The one-dimensional exponential model of [Li–Li–H]³⁺

Four electrons on a continuous line repel by w(r) = exp(−r/3), in atomic units. Fixed nuclei of charges 3, 3 and 1 at x = −2.5, 0 and 2.5 attract each with v(x) = −3 exp(−|x + 2.5|/3) − 3 exp(−|x|/3) − exp(−|x − 2.5|/3). E is the lowest singlet, and E′ the second singlet. Nuclear repulsion is not included.

Bounds, including those on v, orbital energies and Onsager's cost, are rounded outwards (lower ones down, upper ones up). Gaps and the percentage recovered come from the printed numbers.

Cutting the line at ±10 with Neumann conditions can only lower E, and v ≥ −0.369 outside. With one, two, three or four electrons out there, their repulsion dropped and the rest bounded as below, the energy is at least −10.272 − 0.369 = −10.641, −7.684 − 2 × 0.369 = −8.422, −4.185 − 3 × 0.369 = −5.292 or −4 × 0.369 = −1.476. So a lower bound for |x| < 10 holds on the whole line, up to −10.641.

At the nuclei, v(−2.5) = −3 − 3 exp(−5/6) − exp(−5/3) = −4.493, v(0) = −3 exp(−5/6) − 3 − exp(−5/6) = −4.738 and v(2.5) = −3 exp(−5/3) − 3 exp(−5/6) − 1 = −2.870. Inside the cuts, orbitals 1 to 5 have energies of at least −4.185, −3.682, −2.987, −2.475, −2.000. Dropping w gives E ≥ −2 × 4.185 − 2 × 3.682 = −15.734.

Onsager: w is positive definite, so the four electrons with countercharges 1.6, 1.7 and 0.4 at −2.5, 0 and 2.5 have energy ≥ 0, self-terms included. In place of their repulsion, v becomes −1.4 exp(−|x + 2.5|/3) − 1.3 exp(−|x|/3) − 0.6 exp(−|x − 2.5|/3), at a cost of ½(4 + 1.6² + 1.7² + 0.4²)w(0) + 3.4w(2.5) + 0.64w(5) ≤ 6.404. The new levels inside the cuts give E ≥ −2 × 1.868 − 2 × 1.511 − 6.404 = −13.162, recovering 75% of w's effect (about 3.43).

A preliminary trial state gives E ≤ −12.3. Bazley's inequality w ≥ P[P(w + c)⁻¹P]⁻¹P − c holds for any projection P and shift c > 0. If P keeps the orbital products with energy under the cutoff −12.3 + 6c, all others stay at or above −12.3, and a finite matrix gives the bound. Projected singly, the pairs in the orbitals (1,1,2,2), even or odd under exchange, would trade means for harmonic means:
pair | number | ⟨w⟩ | 1/⟨1/(w + 0.1)⟩ − 0.1
(1,1) even | 1 | 0.715 | 0.670
(1,2) odd | 3 | 0.625 − 0.117 ≈ 0.508 | 0.475
(1,2) even | 1 | 0.625 + 0.117 ≈ 0.742 | 0.701
(2,2) even | 1 | 0.613 | 0.528
First order is about −15.734 + 0.715 + 3 × 0.508 + 0.742 + 0.613 ≈ −12.140. The cutoff −11.7 keeps 66 singlets and gives −12.308. The best trial state's main configurations in the first eight orbitals have these uncertified weights.
orbitals | energy | in that matrix's lowest state | in the best trial state
(1,1,2,2) | −2 × 4.185 − 2 × 3.682 = −15.734 | 0.8496 | 0.8476
(1,2,2,3) | −4.185 − 2 × 3.682 − 2.987 = −14.536 | 0.0695 | 0.0696
(1,1,2,4) | −2 × 4.185 − 3.682 − 2.475 = −14.527 | 0.0683 | 0.0695
(1,1,3,3) | −2 × 4.185 − 2 × 2.987 = −14.344 | 0.0051 | 0.0053
(1,1,2,3) | −2 × 4.185 − 3.682 − 2.987 = −15.039 | 0.0036 | 0.0038
(1,2,3,4) | −4.185 − 3.682 − 2.987 − 2.475 = −13.329 | 0.0010 | 0.0010
(1,1,2,5) | −2 × 4.185 − 3.682 − 2.000 = −14.052 | 0.0009 | 0.0009
all others | – | 0.0020 | 0.0023

Rayleigh–Ritz with walls at ±10 gives upper bounds, and gaps are relative to w's effect, 3.43.
c | cutoff | Neumann states | lower | upper | gap | time
0.1 | −11.7 | 66 | −12.3078 | −12.3007 | 0.21% | 0.18 s
0.3 | −10.5 | 173 | −12.3045 | −12.3012 | 0.096% | 0.36 s
0.7 | −8.1 | 769 | −12.3028 | −12.3015 | 0.038% | 1.1 s
At the fixed cutoff −10.5, c = 0.015 gives −12.3062, c = 0.15 gives −12.3052, c = 0.3 gives −12.3045 and c = 0.33 gives only the omitted states' −10.5 − 6 × 0.33 = −12.48. Altogether −12.3028 ≤ E ≤ −12.3015.

The same method encloses the other state.
state | bound without w (inside the cuts) | main orbitals and weight | lower | upper | minus E
second singlet | −15.039 | (1,1,2,3), 65% | −11.73527 | −11.73427 | [0.56623, 0.56853]

Moving the three nuclei gives:
spacings | nuclear repulsion | that plus E | E′ − E
1.5, 1.5 | 12w(1.5) + 3w(3) = 8.3820 | [−5.5452, −5.5437] | [0.7108, 0.7138]
2, 2 | 12w(2) + 3w(4) = 6.9518 | [−6.1427, −6.1413] | [0.6291, 0.6324]
2.5, 2.5 | 12w(2.5) + 3w(5) = 5.78181 | [−6.5210, −6.5196] | [0.56623, 0.56853]
3, 3 | 12w(3) + 3w(6) = 4.8206 | [−6.7680, −6.7661] | [0.5335, 0.5380]
4, 4 | 12w(4) + 3w(8) = 3.3716 | [−7.0555, −7.0521] | [0.5459, 0.5516]
The total falls at each step outwards.